A Delsarte–Yudin test of the axes through an eigenspace embedding of the point graph of a generalized quadrangle of order (3, 5) as a ground state of 1/(r² + 1)² on ℝP⁴⁴

N = 64 undirected axes in ℝ⁴⁵ act as classical particles. Two at an angle θ have the distance r = sin θ. The energy E sums 1/(r² + 1)² over all 2016 pairs, and E₀ is its minimum. The candidate is the axes through the vertices of the point graph of a generalized quadrangle of order (3, 5), which is distance-regular with intersection array {18, 15; 1, 6}, projected on the eigenspace 2 of its adjacency matrix and normalized.

Bounds are rounded outwards (lower ones down, upper ones up). Unlike other decimals, differences from a bound (also as percentages) use its printed value.

A vertex has 18, 45 others at graph distances 1, 2. The eigenvalue equation for the inner products t_i at distance i reads 18t₁ = 2, 1 + 2t₁ + 15t₂ = 2t₁, so they are 1/9, −1/15. Their squares sum to 64/45 over all vertices, which confirms the dimension 64/(64/45) = 45. For axes these inner products are squared.

With t = cos²θ, a pair has f(t) = 1/(2 − t)². The zonal polynomials of ℝP⁴⁴ are P₁ = (45t − 1)/44, P₂ = (2303t² − 282t + 3)/2024, P₃ = (44149t³ − 12495t² + 735t − 5)/32384, … Decimals are calculated from unrounded values, and then rounded.
t | partners n | f | P₁ | P₂ | P₃
1/225 | 45 | 50625/201601 | −1/55 | 1031/1164375 | −6.1026×10⁻⁵
1/81 | 18 | 6561/25921 | −1/99 | −107/1659933 | 6.9563×10⁻⁵
So E/N = ½ Σ n f = 7.92812069. The candidate's structure factors S_k = 1 + Σ n P_k are S₁ = 0, S₂ = 1.0387, S₃ = 0.99851, so it's a 1-design. Any configuration's S_k are sums of squares, and for h = Σ c_k P_k,
2E/N = 64c₀ − h(1) + Σ n (f − h) + Σ_(k≥1) c_k S_k.
A bound needs h ≤ f and c₁, c₂, … ≥ 0.

Interpolating f at its own 1/225, 1/225, 1/81, 1/81 gives Newton coefficients 50625/201601, 0.251674102, 0.190179635, 0.127658326, and h = 0.255839949 + 0.269137526 P₁ + 0.196510433 P₂ + 0.0936394309 P₃. It proves E₀/N ≥ 7.7793, and misses the candidate by (c₂S₂ + c₃S₃)/2 ≈ 0.149.

With S₁ = 0 the 63 partners have the mean t = 19/2835, so Jensen's inequality suggests a tangent nearby. At t = 1/149, f = 22201/88209 and f′ = 0.252533765, so the tangent is h = 0.25560334 + 0.246921903 P₁. The slack f − h = (22201/26198073)(t − 1/149)²(893 − 298t)/(2 − t)² is nonnegative on [0, 1). Hence E₀/N ≥ (64c₀ − h(1))/2 ≈ (64 × 0.25560334 − 0.502525243)/2, and
7.9280442 ≤ E₀/N ≤ 7.9281207.

These bounds differ by 7.65×10⁻⁵, which is 0.058% of the 0.131 saved over random positions. Of the slack, 28.7% comes from t = 1/225 and 71.3% from t = 1/81. The candidate is not a ground state: numerical descent reaches a verified E/N ≤ 7.9280864, which is below the candidate's E/N by 3.43×10⁻⁵, or 45% of the gap. So 7.9280442 ≤ E₀/N ≤ 7.9280864.